A lower bound on the ¹P° energy of Hf⁶⁶⁺, starting from three moments of the distance between electrons

In Hf⁶⁶⁺, N = 6 electrons move around a fixed nucleus of charge Z = 72. In atomic units their nonrelativistic Hamiltonian is H = Σ h_i + Σ 1/r_ij, with h = −½∇² − Z/r and the second sum over the 15 pairs. We bound E, the lowest energy with total spin S = 0, orbital angular momentum L = 1 and odd parity, in the continuum and not just in a basis set. H conserves those and the z components of S and L, so we fix them all. States and levels of H always mean those of this sector. Working is shown rounded, but the final bounds have been verified in interval arithmetic from the exact integrals. Bounds on E are rounded outwards, and the windows between them come from the printed numbers. Some other working uses unrounded values, so its last digits may not match, and a number printed as zero may only be small.

Shells and pairs
The levels of h are −Z²/2n², which is −2592 for the K shell (1s) and −648 for the L shell (2s and 2p). Call everything orthogonal to them external, or X. There h ≥ −Z²/18 = −288.0. The lowest occupation of the shells is K²L⁴, with a one-electron energy of −(3/2)Z² = −7776. Its only ¹P° term comes from the configuration 1s² 2s 2p³.

The mean of any function of r₁₂ in a pair state is a combination of the direct and exchange radial integrals F^k and G^k of its k-th Legendre component. For Z = 1 these are:
integral | r₁₂ | 1/r₁₂ | 1/r₁₂²
F⁰(1s,1s) | 35/16 | 5/8 | 2/3
F⁰(1s,2s) | 1007/162 | 17/81 | 0.09007
G⁰(1s,2s) | −896/19683 | 16/729 | 512/10935
F⁰(1s,2p) | 2549/486 | 59/243 | 0.08833
G¹(1s,2p) | −896/2187 | 112/2187 | 256/3645
F⁰(2s,2s) | 2167/256 | 77/512 | 4/105
F⁰(2s,2p) | 2001/256 | 83/512 | 17/420
G¹(2s,2p) | −837/256 | 45/512 | 3/56
F⁰(2p,2p) | 1815/256 | 93/512 | 11/210
F²(2p,2p) | −165/256 | 45/512 | 2/21

They scale as 1/Z, Z and Z². Here are the pair states at Z = 72, with the mean number of pairs that the ¹P° term has in each.
pair | number | integrals | ⟨r₁₂⟩ | ⟨1/r₁₂⟩ | ⟨1/r₁₂²⟩
1s² ¹S | 1 | F⁰ | 0.03038 | 45.00 | 3456
1s2s ¹S | 1/2 | F⁰ + G⁰ | 0.08570 | 16.69 | 709.6
1s2s ³S | 3/2 | F⁰ − G⁰ | 0.08697 | 13.53 | 224.2
1s2p ¹P° | 3/2 | F⁰ + (1/3)G¹ | 0.07095 | 18.71 | 579.3
1s2p ³P° | 9/2 | F⁰ − (1/3)G¹ | 0.07474 | 16.25 | 336.5
2s² ¹S | 0 | F⁰ | 0.1176 | 10.83 | 197.5
2s2p ¹P° | 3/2 | F⁰ + (1/3)G¹ | 0.09342 | 13.78 | 302.4
2s2p ³P° | 3/2 | F⁰ − (1/3)G¹ | 0.1237 | 9.562 | 117.3
2p² ¹S | 2/3 | F⁰ + (2/5)F² | 0.09489 | 15.61 | 469.0
2p² ³P | 3/2 | F⁰ − (1/5)F² | 0.1003 | 11.81 | 172.8
2p² ¹D | 5/6 | F⁰ + (1/25)F² | 0.09811 | 13.33 | 291.3
The pairs 2s² ¹S and 2p² ¹S have the same symmetry. The element between them, −G¹(2s,2p)/√3, is 0.02622 for r₁₂ and −3.654 for 1/r₁₂.

The upper bound
Summed over the pairs, the repulsion is 45.00 + (1/2)·16.69 + (3/2)·13.53 + (3/2)·18.71 + (9/2)·16.25 + (3/2)·13.78 + (3/2)·9.562 + (2/3)·15.61 + (3/2)·11.81 + (5/6)·13.33 = 249.1, so the hydrogenic state has the energy −7526.9. With Z − q in place of Z in its orbitals, it has −(3/2)(Z² − q²) + 3.460(Z − q). That is least at q = 1.15, and gives E ≤ −7528.9. Hydrogenic orbitals with the separate charges 71.6 for 1s, 70.3 for 2s and 69.4 for 2p, made orthogonal in order of n, give E ≤ −7530.2.

A first lower bound
Bazley's inequality says that 1/r₁₂ ≥ Π(Π r₁₂ Π)⁻¹Π for any projector Π on pair states. For each pair we may choose Π according to where the other electrons are, since that commutes with everything that acts on the pair. Take Π to project on the KK, KL or LL pair states, whichever makes the number of K electrons 2. The resulting Hamiltonian conserves the occupation of the shells. With two K electrons, each pair within the K and L shells keeps a repulsion of 1/⟨r₁₂⟩. The exception is 2s² ¹S with 2p² ¹S, whose 2 × 2 matrix has to be inverted. That gives them 9.064 and 11.23, with −2.504 between them. All other pairs keep nothing.

In K²L⁴ the repulsion kept is 32.91 + (1/2)·11.67 + (3/2)·11.50 + (3/2)·14.09 + (9/2)·13.38 + (3/2)·10.70 + (3/2)·8.084 + (2/3)·11.23 + (3/2)·9.974 + (5/6)·10.19 = 196.5, which gives an energy of −7579.5. In K²L³X, the K and L electrons must have spin 1/2. Of such terms, 1s² 2s² 2p with 1s² 2p³ ²P° keeps the least repulsion, 32.91 + 11.67 + 3·11.50 + (1/2)·14.09 + (3/2)·13.38 + 9.064 + (1/2)·10.70 + (3/2)·8.084 = 132.7 in 1s² 2s² 2p, likewise 145.2 in 1s² 2p³, and −2.0 between them. The lower eigenvalue of that matrix is 132.4. In the same way, each other occupation that occurs in the sector has a floor under its energy.
occupation | one-electron energy ≥ | lowest term | repulsion kept | floor
K²L³X | −7416.0 | 1s² 2s² 2p with 1s² 2p³ ²P° | 132.4 | −7283.6
K²L²X² | −7056.0 | 1s² 2s² with 1s² 2p² ¹S | 87.6 | −6968.4
KL⁵ | −5832.0 | – | 0 | −5832.0
KL⁴X | −5472.0 | – | 0 | −5472.0
KL³X² | −5112.0 | – | 0 | −5112.0
L⁶ | −3888.0 | – | 0 | −3888.0
L⁵X | −3528.0 | – | 0 | −3528.0
L⁴X² | −3168.0 | – | 0 | −3168.0
Of the remaining occupations that symmetry doesn't rule out, K²LX³ has the lowest floor, −6640.0.
Every floor is higher, so E ≥ −7579.6.

Spending the spare energy
The other occupations have energy to spare, and we can trade it for more repulsion in the lowest one. Write V = 1/r₁₂, W = Π(Π r₁₂ Π)⁻¹Π and Q = 1 − Π. Bazley's inequality loses Δ = ΠVΠ − W. For any operator Y, expanding (1 − r₁₂Y)†V(1 − r₁₂Y) ≥ 0 gives V ≥ Y + Y† − Y†r₁₂Y. With Y = (1 − τ)W + τVΠ, that is V ≥ ΠVΠ − (1 − τ)²Δ + τ(QVΠ + ΠVQ). The last term takes the pair out of Π, and we remove it by completing a square with any κ > 0:
V ≥ ΠVΠ − (1 − τ)²Δ − τ²σ²/κ − κQ, where σ² = ΠV²Π − (ΠVΠ)².
The best τ is Δκ/(Δκ + σ²), which recovers τΔ. In return, a pair that is outside Π now attracts with strength κ. We use this only where the other electrons' shells are those of K²L⁴ less a pair in Π, with its own κ and τ for KK, KL and LL pairs, and keep Bazley's inequality elsewhere.

For example, 1s2p ³P° has Δ = 16.25 − 1/0.07474 = 2.87 and σ² = 336.5 − 16.25² = 72.4. For small κ a class of pairs recovers about κΔ²/σ². Q can be divided as well. Let a pair with both electrons external pay κ′ in place of κ. If σ′² is the share of σ² that comes from such states, then σ²/κ becomes (σ² − σ′²)/κ + σ′²/κ′. Finding σ′² takes further exact integrals, beyond the three moments. Summed over the pairs:
pairs | Δ | σ² | σ′² | Δ²/σ²
KK | 12.1 | 1431 | 993 | 0.10
KL | 25.4 | 947 | 351 | 0.68
LL | 15.1 | 493 | 309 | 0.46

Each other occupation pays for every pair whose removal leaves the same shells as removing a pair from K²L⁴. Its spare energy, the height of its floor above −7579.5, has to cover both that payment and the gain in the bound.
occupation | spare energy | payment
K²L³X | 295.9 | 2κ_KL + 3κ_LL
K²L²X² | 611.1 | κ′_LL
KL⁵ | 1748 | 5κ_KK + 10κ_KL
KL⁴X | 2108 | κ_KK + 4κ_KL
KL³X² | 2468 | κ′_KL
L⁶ | 3692 | 15κ_KK
L⁵X | 4052 | 5κ_KK
L⁴X² | 4412 | κ′_KK

The occupation with the least to spare for each payment is K²L³X. A unit of its spare energy buys at first 0.68/2 = 0.34 from KL pairs or 0.46/3 = 0.15 from LL pairs, if κ′ = κ. It pays nothing for KK pairs, so only the other occupations limit κ_KK. We optimize the prices in several forms, to two digits, and note which occupation has the least left over.
form | κ_KK | κ_KL | κ_LL | κ′_KK | κ′_KL | κ′_LL | least left over | gain
all equal | 53 | 53 | 53 | 53 | 53 | 53 | K²L³X | 28.0
only KK pairs | 240 | 0 | 0 | 240 | 0 | 0 | L⁶ | 8.1
only KK and KL pairs | 140 | 100 | 0 | 140 | 100 | 0 | KL⁵ | 25.1
only KK and LL pairs | 240 | 0 | 92 | 240 | 0 | 92 | K²L³X | 19.3
κ′ = κ in each class | 200 | 68 | 42 | 200 | 68 | 42 | K²L³X | 32.5
all free | 190 | 72 | 37 | 4300 | 2400 | 570 | K²L³X | 40.2

The proof
KK pairs: σ²/κ is 438/190 + 993/4300 = 2.54, so take τ = 0.83 ≈ 12.1/(12.1 + 2.54). The loss is 0.17²·12.1 + 0.83²·2.54 = 2.10.
KL pairs: σ²/κ is 596/72 + 351/2400 = 8.42, so take τ = 0.75 ≈ 25.4/(25.4 + 8.42). The loss is 0.25²·25.4 + 0.75²·8.42 = 6.32.
LL pairs: σ²/κ is 184/37 + 309/570 = 5.52, so take τ = 0.73 ≈ 15.1/(15.1 + 5.52). The loss is 0.27²·15.1 + 0.73²·5.52 = 4.05.
So K²L⁴ keeps a repulsion of 249.1 − 12.5 = 236.6, for an energy of −7539.4. After paying, the lowest other floors are −7283.6 − 2·72 − 3·37 = −7538.6 for K²L³X, −6968.4 − 570 = −7538.4 for K²L²X² and −5112.0 − 2400 = −7512.0 for KL³X².

Result
−7539.4 ≤ E ≤ −7530.2. The window of 9.2 is 3.7% of the hydrogenic state's repulsion, where Bazley's inequality alone left 49.4. For comparison, we try the hydrogenic states of eight other terms, each at its best q. Three come out below our window, and the highest of those is 1s² 2s² 2p² with 1s² 2p⁴ ¹S. It has a repulsion of 3.303Z, so with q = 1.10 its energy is at most −7540.0. That proves that the lowest ¹P° state lies at least 0.6 above the lowest ¹S state.